Contact forces on a line: energy bounds for ABCD with masses 1 : 3 : 6 : 1

Particles on a continuous line, at zero total momentum, have H = Σpᵢ²/2mᵢ − Σgᵢⱼ δ(xᵢ − xⱼ), with ħ = 1, masses m_A = 1, m_B = 3, m_C = 6 and m_D = 1, and couplings g_AB = 1, g_AC = 1, g_AD = 1, g_BC = 2, g_BD = −1 and g_CD = 1. Bound the bottom E of the spectrum of ABCD, and test its stability.

Bounds given as decimals are rounded outwards (lower ones down, upper ones up), and decimal values of ε down. Percentages come from the printed numbers.

Pairs. If the kinetic energy is shared out as Σaᵢⱼpᵢⱼ², with pᵢⱼ conjugate to xᵢ − xⱼ, each attractive pair contributes at least −g²/4a. With μ the reduced mass, the naive a = 1/(6μ) drops the pairs' overall motion, and Hall and Post's a = (mᵢ + mⱼ)/(2μΣm) does not. Their optimized version also mixes spectators' momenta into each pᵢⱼ (particles are numbered alphabetically). Percentages are gaps to the best upper bound, relative to its size.
The attractive pairs AB, AC, AD, BC and CD get a = (2/9, 7/36, 1/3, 1/12, 7/36) and E ≥ −9/8 − 9/7 − 3/4 − 12 − 9/7 = −921/56 (178%), or a = (8/33, 49/132, 2/11, 9/44, 49/132) and E ≥ −33/32 − 33/49 − 11/8 − 44/9 − 33/49 ≥ −8.643 (46%). With p₁₂ = (p₁ − p₂)/2 − (61/160)p₃ − (9/40)p₄, p₁₃ = (p₁ − p₃)/2 − (65/152)p₂ − (21/76)p₄, p₁₄ = (p₁ − p₄)/2 + (57/346)p₂ + (55/346)p₃, p₂₃ = (p₂ − p₃)/2 − (2/15)p₁ − (1/5)p₄ and p₃₄ = (p₃ − p₄)/2 + (97/262)p₁ + (61/131)p₂, the shares can be a = (0.27697, 0.28182, 0.40826, 0.24416, 0.36099), rounded down, and E ≥ −7.191 (21%).

Orderings. Cut space into the orderings of the particles, and split each contact's g into shares y and y′ for the two orderings that meet there. In one ordering, give the particles numbers u that step up by y from left to right. Completing the squares |∂ᵢΨ + 2mᵢuᵢΨ|², with Σmu shifted to 0, absorbs those shares and leaves the energy ε = −2[Σmu² − (Σmu)²/Σm], so E ≥ min ε. One choice is y = g/2. Another is Barta's, 2mᵢuᵢ = −∂ᵢ ln ψ for ψ = exp(−Σκᵢⱼ|xᵢ − xⱼ|) with κ = μg, and then ε is ψ's local energy. Mirror images are counted together.
Here κ = 3/4 (AB), 6/7 (AC), 1/2 (AD), 4 (BC), −3/4 (BD) and 6/7 (CD).
ordering | ε for y = g/2 | 2mu from ψ | its ε
ABCD | −89/11 | −59/28, −5/2, 4, 17/28 | −4.780
ABDC | −9/11 | −59/28, −5/2, −31/28, 40/7 | −6.596
ACBD | −59/11 | −59/28, −4, 11/2, 17/28 | −8.780
ACDB | −1 | −59/28, −4, 59/28, 4 | −8.441
ADBC | −53/11 | −59/28, 11/28, −4, 40/7 | −7.685
ADCB | −89/11 | −59/28, 11/28, −16/7, 4 | −5.400
BACD | −59/11 | −4, −17/28, 4, 17/28 | −4.369
BADC | −104/11 | −4, −17/28, −31/28, 40/7 | −6.185
BCAD | −89/11 | −4, 16/7, 31/28, 17/28 | −3.900
BDAC | −26/11 | −4, −59/28, 11/28, 40/7 | −7.685
CABD | −45/11 | −40/7, −11/28, 11/2, 17/28 | −8.025
CBAD | −119/11 | −40/7, 4, 31/28, 17/28 | −6.185
Halving is limited by CBAD, where u = (0, 1, 3/2, 2) and E ≥ −2[37/4 − (13/2)²/11] = −119/11 (83%). Barta's choice is limited by ACBD, and gives E ≥ −8.780 (48%).

Best shares. Maximizing min ε, with y + y′ ≥ g at each contact, is a convex problem, whose solution is rounded here. The last column compares its multipliers with the orderings' probabilities in the best one-term trial state, each rounded so that they add up to 1.
ordering | y | ε | probability
ABCD | 0.388, 0.967, 0.003 | −5.994 | 0.172 / 0.173
ABDC | 0.633, −0.161, 0.997 | −6.000 | 0.025 / 0.026
ACBD | 0.591, 1.033, −0.491 | −5.998 | 0.184 / 0.151
ACDB | 0.611, 1.282, −0.509 | −5.994 | 0.032 / 0.028
ADBC | 1.135, −0.839, 1.02 | −5.996 | 0.080 / 0.061
ADCB | 1.047, −0.282, 0.98 | −5.995 | 0.087 / 0.075
BACD | 0.612, 0.552, 0.138 | −6.003 | 0.068 / 0.077
BADC | 0.367, −0.073, 0.862 | −5.985 | 0.012 / 0.011
BCAD | 1.012, 0.448, −0.047 | −5.999 | 0.144 / 0.183
BDAC | −0.509, 1.073, 0.389 | −5.994 | 0.011 / 0.010
CABD | 0.409, 0.797, −0.491 | −5.996 | 0.062 / 0.055
CBAD | 0.988, 0.203, −0.135 | −5.987 | 0.123 / 0.150
So E ≥ −6.003, and with six decimals in y, E ≥ −5.996 (1.2%, 0.1 s).

Upper bounds. The state exp(−Σ c × gap between neighbours) is continuous if each rate c depends only on the two groups that the gap separates, and an ordering then has weight Π1/c, as does its mirror image.
Barta's ψ has c = 59/28 (A|BCD), 4 (B|ACD), 40/7 (C|ABD), 17/28 (D|ABC), 129/28 (AB|CD), 171/28 (AC|BD) and 12/7 (AD|BC), and the weighted mean of its unrounded ε gives E ≤ −5.740. Rates (2, 4.5, 5.5, 0.82, 5, 5.7, 2.1) give −5.880, and a sum of six such terms gives −5.926 (4.7 s).

Result. The same method bounds the fragments, whose energies are the break-up thresholds. For the whole cluster, −5.996 ≤ E ≤ −5.926. The thresholds obey E(ABC) ≥ −5.500, E(BC) + E(AD) ≥ −4.250, E(BCD) ≥ −4.023 and E(ACD) ≥ −1.484, and the rest are no lower than the last, so ABCD is stable by at least 0.42.